A sum of squares for the transverse-field Ising model on the complete bipartite graph of 3 + 4 sites

Each site has a spin ½ with Pauli matrices X, Y, Z, and a string is a product of these. Enclose the lowest eigenvalue E₀ of
  (a) H = 3Z₁Z₄ + 3Z₁Z₅ + 3Z₁Z₆ + 3Z₁Z₇ + 3Z₂Z₄ + 3Z₂Z₅ + 3Z₂Z₆ + 3Z₂Z₇ + 3Z₃Z₄ + 3Z₃Z₅ + 3Z₃Z₆ + 3Z₃Z₇ − X₁ − X₂ − X₃ − X₄ − X₅ − X₆ − X₇
  (b) H = −4Z₁Z₄ − 4Z₁Z₅ − 4Z₁Z₆ − 4Z₁Z₇ − 4Z₂Z₄ − 4Z₂Z₅ − 4Z₂Z₆ − 4Z₂Z₇ − 4Z₃Z₄ − 4Z₃Z₅ − 4Z₃Z₆ − 4Z₃Z₇ − 3X₁ − 3X₂ − 3X₃ − 3X₄ − 3X₅ − 3X₆ − 3X₇
  (c) H = −3Z₁Z₄ − 3Z₁Z₅ − 3Z₁Z₆ − 3Z₁Z₇ − 3Z₂Z₄ − 3Z₂Z₅ − 3Z₂Z₆ − 3Z₂Z₇ − 3Z₃Z₄ − 3Z₃Z₅ − 3Z₃Z₆ − 3Z₃Z₇ − 2X₁ − 2X₂ − 2X₃ − X₄ − X₅ − X₆ − X₇

Bounds are rounded outwards (lower ones down, upper ones up). Unless stated otherwise, percentages come from the rounded numbers as printed.

(a) Giving each term its own lowest eigenvalue, E₀ ≥ −43. The aim is to write the energy as a constant plus squares A†A, whose means cannot be negative. H is unchanged by the site permutations (4 5 6 7), (1 2), (1 3) and (4 5). Average the ground state over the group that these generate, and write ≃ between operators that then have equal means. Then H ≃ 36Z₁Z₄ − 3X₁ − 4X₄. In A†A, two strings with real coefficients leave a cross term only if they commute, and a relative factor i reverses that. Take
  A₁ = 12 + 12Z₂Z₅ − 2iZ₂Y₅ − iY₂Z₆
    A₁†A₁ = 293 + 288Z₂Z₅ − 48X₅ − 24X₂Z₅Z₆ ≃ 293 + 288Z₁Z₄ − 48X₄ − 24X₁Z₄Z₅
  A₂ = 3 + 6Z₂Z₆ + 2iY₂Z₅ − 3iY₂Z₆ + 3Z₆Z₇
    A₂†A₂ = 67 + 36Z₂Z₆ + 18Z₆Z₇ + 24X₂Z₅Z₆ − 36X₂ + 36Z₂Z₇ − 12Z₅Z₆ ≃ 67 + 72Z₁Z₄ + 6Z₄Z₅ + 24X₁Z₄Z₅ − 36X₁
Let W = A₁†A₁ + A₂†A₂, and compare it with the energy term by term:
operator | coefficient in W | in 12H
Z₁Z₄ | 288 + 72 = 360 | 432
X₁ | −36 | −36
X₄ | −48 | −48
X₁Z₄Z₅ | −24 + 24 = 0 | 0
Z₄Z₅ | 6 | 0
1 | 293 + 67 = 360 | 0
So 12H ≃ W − 360 + 72Z₁Z₄ − 6Z₄Z₅. As ⟨W⟩ ≥ 0 and no string's mean exceeds 1 in size, E₀ ≥ (−360 − 72 − 6)/12 = −73/2 = −36.5.

For an upper bound, take the uniform mixture with Z₁Z₄ = Z₂Z₄ = Z₁Z₅ = Z₃Z₅ = Z₂Z₆ = Z₂Z₇ = −1. Only products of the fixed strings have nonzero means, so ⟨Z₁Z₆⟩ = ⟨Z₁Z₇⟩ = ⟨Z₂Z₅⟩ = ⟨Z₃Z₄⟩ = ⟨Z₃Z₆⟩ = ⟨Z₃Z₇⟩ = −1, ⟨X₁⟩ = ⟨X₂⟩ = ⟨X₃⟩ = ⟨X₄⟩ = ⟨X₅⟩ = ⟨X₆⟩ = ⟨X₇⟩ = 0. This gives ⟨H⟩ = 3·(−1) + 3·(−1) + 3·(−1) + 3·(−1) + 3·(−1) + 3·(−1) + 3·(−1) + 3·(−1) + 3·(−1) + 3·(−1) + 3·(−1) + 3·(−1) = −36.

Hence −36.5 ≤ E₀ ≤ −36, a gap of 1.4% of the trial energy's depth below the spectrum's mean (at 0). Numerically (uncertified) E₀ ≈ −36.3474, so the upper bound has 69% of the slack. Of the unrounded lower bound's slack in the ground state, in shares rounded to add up, the squares in turn hold 26%, 32%, and the leftover terms 42%.

(b) Term by term, E₀ ≥ −69. Average as before. Then H ≃ −48Z₁Z₄ − 9X₁ − 12X₄. Take
  A₁ = 3 − 4Z₃Z₇ − X₃ + iZ₁Y₅ − iZ₂Y₅ + iZ₁Y₆ − iZ₃Y₆ + iZ₃Y₇ + Z₁Z₃
    A₁†A₁ = 32 − 24Z₃Z₇ − 6X₃ + 4Z₁Z₃ − 8X₇ − 8Z₁Z₇ + 2Y₃Y₆ − 2Y₃Y₇ − 2Z₁Z₂ + 2Y₅Y₆ − 2Z₁Z₃Y₅Y₆ + 2Z₁Z₃Y₅Y₇ − 2Z₁Z₂Y₅Y₆ + 2Z₂Z₃Y₅Y₆ − 2Z₂Z₃Y₅Y₇ + 2Z₁Z₃Y₆Y₇ − 2Y₆Y₇ ≃ 32 − 32Z₁Z₄ − 6X₁ + 2Z₁Z₂ − 8X₄
Let W = 3A₁†A₁:
operator | in W | in 2H
Z₁Z₄ | 3·(−32) = −96 | −96
X₁ | 3·(−6) = −18 | −18
X₄ | 3·(−8) = −24 | −24
Z₁Z₂ | 3·2 = 6 | 0
1 | 3·32 = 96 | 0
So 2H ≃ W − 96 − 6Z₁Z₂. Thus E₀ ≥ (−96 − 6)/2 = −51.

For an upper bound, take these blocks side by side (unnormalized, with Z = 1 on ↑):
  |↑↓⟩ + |↓↑⟩ + 7|↓↓⟩ on sites 1 and 7, with ⟨X₁⟩ = ⟨X₇⟩ = 14/51, ⟨Z₁⟩ = ⟨Z₇⟩ = −49/51, ⟨Z₁Z₇⟩ = 47/51
  |↑↓↓⟩ + |↓↑↓⟩ + |↓↓↑⟩ + 7|↓↓↓⟩ on sites 2, 4 and 5, with ⟨X₂⟩ = ⟨X₄⟩ = ⟨X₅⟩ = 7/26, ⟨Z₂⟩ = ⟨Z₄⟩ = ⟨Z₅⟩ = −25/26, ⟨Z₂Z₄⟩ = ⟨Z₂Z₅⟩ = 12/13
  |↑↓⟩ + |↓↑⟩ + 7|↓↓⟩ on sites 3 and 6, with ⟨X₃⟩ = ⟨X₆⟩ = 14/51, ⟨Z₃⟩ = ⟨Z₆⟩ = −49/51, ⟨Z₃Z₆⟩ = 47/51
A term's mean is the product of its parts' means in the blocks. This gives ⟨H⟩ = −4·(−49/51)·(−25/26) − 4·(−49/51)·(−25/26) − 4·(−49/51)·(−49/51) − 4·(47/51) − 4·(12/13) − 4·(12/13) − 4·(−25/26)·(−49/51) − 4·(−25/26)·(−49/51) − 4·(−49/51)·(−25/26) − 4·(−49/51)·(−25/26) − 4·(47/51) − 4·(−49/51)·(−49/51) − 3·(14/51) − 3·(7/26) − 3·(14/51) − 3·(7/26) − 3·(7/26) − 3·(14/51) − 3·(14/51) ≤ −50.0311.

Hence −51 ≤ E₀ ≤ −50.0311, a gap of 1.9% of the trial energy's depth below the spectrum's mean (at 0). Numerically E₀ ≈ −50.3527, so the lower bound has 67% of the slack.

(c) Term by term, E₀ ≥ −46. Average as before. Then H ≃ −36Z₁Z₄ − 6X₁ − 4X₄. Take
  A₁ = 6 − 8Z₁Z₅ − 2X₁ + iZ₁Y₅ + iZ₂Y₅ − iZ₃Y₅ − iZ₁Y₆ + iZ₂Y₆ + 2Z₁Z₃
    A₁†A₁ = 113 − 96Z₁Z₅ − 24X₁ + 22Z₁Z₃ − 16X₅ − 16Z₁Z₂X₅ + 16Z₁Z₃X₅ − 32Z₃Z₅ − 4Y₁Y₅ + 4Y₁Y₆ − 2Z₂Z₃ + 2Z₁Z₃Y₅Y₆ − 2Z₂Z₃Y₅Y₆ ≃ 113 − 128Z₁Z₄ − 24X₁ + 20Z₁Z₂ − 16X₄
Let W = A₁†A₁:
operator | in W | in 4H
Z₁Z₄ | −128 | −144
X₁ | −24 | −24
X₄ | −16 | −16
Z₁Z₂ | 20 | 0
1 | 113 | 0
So 4H ≃ W − 113 − 16Z₁Z₄ − 20Z₁Z₂. Thus E₀ ≥ (−113 − 16 − 20)/4 = −149/4 = −37.25.

For an upper bound, take these blocks side by side:
  7|↑↑↑⟩ + |↑↓↑⟩ + |↓↑↑⟩ on sites 1, 3 and 6, with ⟨X₁⟩ = ⟨X₃⟩ = 14/51, ⟨Z₁⟩ = ⟨Z₃⟩ = ⟨Z₁Z₆⟩ = ⟨Z₃Z₆⟩ = 49/51, ⟨X₆⟩ = 0, ⟨Z₆⟩ = 1
  |↑↑↑⟩ on sites 2, 4 and 7, with ⟨X₂⟩ = ⟨X₄⟩ = ⟨X₇⟩ = 0, ⟨Z₂⟩ = ⟨Z₄⟩ = ⟨Z₇⟩ = ⟨Z₂Z₄⟩ = ⟨Z₂Z₇⟩ = 1
  |↑⟩ on site 5, with ⟨X₅⟩ = 0, ⟨Z₅⟩ = 1
This gives ⟨H⟩ = −3·(49/51) − 3·(49/51) − 3·(49/51) − 3·(49/51) − 3 − 3 − 3 − 3 − 3·(49/51) − 3·(49/51) − 3·(49/51) − 3·(49/51) − 2·(14/51) − 2·(14/51) = −1844/51 ≤ −36.1568.

Hence −37.25 ≤ E₀ ≤ −36.1568, a gap of 3.0% of the trial energy's depth below the spectrum's mean (at 0). Numerically E₀ ≈ −36.7225, so the upper bound has 52% of the slack.